A dilute three-dimensional Bose gas with a hard core and three repulsive steps

Spinless bosons fill space, with ħ = mass = 1 and a pair potential v(r) that is infinite for r < 0.3, 36 up to r = 0.5, 16 up to r = 0.9, 9 up to r = 1 and 0 beyond. We bound the ground-state energy per particle, e, in the thermodynamic limit, at the densities n = 0.0005, n = 5×10⁻⁸, n = 2×10⁻¹² and n = 5×10⁻¹⁶.

Bounds on e are rounded outwards (lower ones down, upper ones up), and the gaps between them come from the printed numbers. Each k² is rounded down.

Solve ∇²f = vf outwards, with sinh(κr)/r and cosh(κr)/r, κ = √v: κ = 6 gives f′/f = 5.197 at r = 0.5, κ = 4 gives f′/f = 2.983 at r = 0.9 and κ = 3 gives f′/f = 2.555 at r = 1. Matching 1 − a/r gives the scattering length a = 2.555/3.555 = 0.7187. Energies marked * are in units of the dilute limit, 2πna.

Dyson's lemma. If −∇²f + vf = k²f has f > 0 and f′ ≥ 0 up to R, then integrating along rays in the other particles' Voronoi cells gives H ≥ k²X/2, where X counts the particles with a neighbour within R. The others form a packing, so their share is at most √2/(nR³) (Hales), and e ≥ k²(1 − share)/2.

From above, take such an f with f′(b) just above 0, scaled to 1 from b on. Its product over pairs has e = (n/2)∫g(v − ½∇²ln f) (Jackson–Feenberg). The bracket is nonnegative, and as f ≤ 1 the pair distribution obeys g ≤ f²/(1 − h)², with h = n∫(1 − f²). So e ≤ e₂/(1 − h)², where e₂ = (n/2)∫(f′² + vf²).

Quantity | n = 0.0005 | n = 5×10⁻⁸ | n = 2×10⁻¹² | n = 5×10⁻¹⁶
na³ | 0.000186 | 1.86×10⁻⁸ | 7.42×10⁻¹³ | 1.86×10⁻¹⁶
R | 17 | 370 | 12000 | 190000
k² | 0.000474 | 4.27×10⁻⁸ | 1.24×10⁻¹² | 3.14×10⁻¹⁶
packed share | 0.576 | 0.558 | 0.409 | 0.412
e* ≥ | 0.0445 | 0.0417 | 0.0405 | 0.0408
b | 6 | 150 | 4000 | 60000
h | 0.0347 | 0.00204 | 0.0000579 | 3.25×10⁻⁶
e₂* | 1.1635 | 1.00578 | 1.0002 | 1.0000
e* ≤ | 1.2487 | 1.0099 | 1.0004 | 1.0001

Cells (Lieb–Yngvason). In Neumann cells of side ℓ, keep a share η of the kinetic energy, with gap Δ = ηπ²/(2ℓ²), and turn the rest into UX, with U = (1 − η)k²/2. In the constant state |0⟩ of p particles, let q be the chance that a pair is within R, and q₀ ≤ 1 its value without walls. Then ⟨X⟩ ≥ x = p(q/q₀)(1 − (1 − q₀)^(p−1)), and counting pairs gives ⟨X²⟩/⟨X⟩ ≤ w = min(p, p(p − 1)q[2 + (p − 2)(4q₀ + (p − 3)q)]/x). Since X ≥ X|0⟩⟨0|X/⟨X⟩, the cell's energy Eₚ is at least the smaller root of E² − (Δ + Uw)E + ΔUx, and E₁ = 0. If Eₚ ≥ μp − c up to a p at which Eₚ ≥ μp, superadditivity extends that to all p, and e ≥ μ − c/(nℓ³). The tables show a few p, and their x, w and Eₚ* use unrounded inputs.

n = 0.0005: ℓ = 16, R = 6.5, k² = 0.0097 and η = 0.52 give Δ* = 4.44, U* = 1.03 and q = 0.1694. Take μ* = 0.2432.
p | 2 | 4 | 6
x | 0.3389 | 1.516 | 2.924
w | 2.000 | 4.000 | 6.000
Eₚ* | 0.2481 | 0.9061 | 1.460
Eₚ* − μ*p | −0.2383 | −0.0667 | 0.0008
The worst of all p ≤ 6 is p = 1, so e* ≥ 0.2432 − 0.2432/2.048, which certifies 0.124.

n = 5×10⁻⁸: ℓ = 430, R = 110, k² = 0.00000163 and η = 0.24 give Δ* = 28.4, U* = 2.74 and q = 0.05165. Take μ* = 0.6068.
p | 2 | 4 | 11 | 17
x | 0.1033 | 0.5773 | 4.186 | 8.609
w | 2.000 | 2.860 | 11.00 | 17.00
Eₚ* | 0.2391 | 1.286 | 6.227 | 10.36
Eₚ* − μ*p | −0.9745 | −1.1412 | −0.4478 | 0.0444
The worst of all p ≤ 17 is p = 4, so e* ≥ 0.6068 − 1.1412/3.97535, which certifies 0.319.

n = 2×10⁻¹²: ℓ = 21000, R = 2300, k² = 1.77×10⁻¹⁰ and η = 0.12 give Δ* = 149, U* = 8.62 and q = 0.004850. Take μ* = 1.174.
p | 2 | 9 | 18 | 35 | 51
x | 0.009700 | 0.3426 | 1.421 | 5.277 | 10.84
w | 2.000 | 2.404 | 3.674 | 8.584 | 16.53
Eₚ* | 0.07499 | 2.633 | 10.74 | 36.30 | 60.13
Eₚ* − μ*p | −2.27301 | −7.933 | −10.392 | −4.79 | 0.256
The worst of all p ≤ 51 is p = 18, so e* ≥ 1.174 − 10.392/18.522, which certifies 0.612.

n = 5×10⁻¹⁶: ℓ = 440000, R = 29000, k² = 8.84×10⁻¹⁴ and η = 0.06 give Δ* = 677, U* = 18.4 and q = 0.001112. Take μ* = 1.537.
p | 2 | 21 | 42 | 101 | 160
x | 0.002225 | 0.4619 | 1.870 | 10.59 | 25.78
w | 2.000 | 2.500 | 4.022 | 14.07 | 33.32
Eₚ* | 0.03883 | 8.049 | 32.42 | 173.0 | 337.0
Eₚ* − μ*p | −3.03517 | −24.228 | −32.134 | 17.763 | 91.08
The worst of all p ≤ 160 is p = 42, so e* ≥ 1.537 − 32.134/42.592, which certifies 0.782.

Result | n = 0.0005 | n = 5×10⁻⁸ | n = 2×10⁻¹² | n = 5×10⁻¹⁶
e* ≥, cells reoptimized for Temple's Ux(Δ − Uw)/(Δ − Ux) | 0.0702 | 0.283 | 0.603 | 0.779
best gap/upper bound | 90% | 68% | 39% | 22%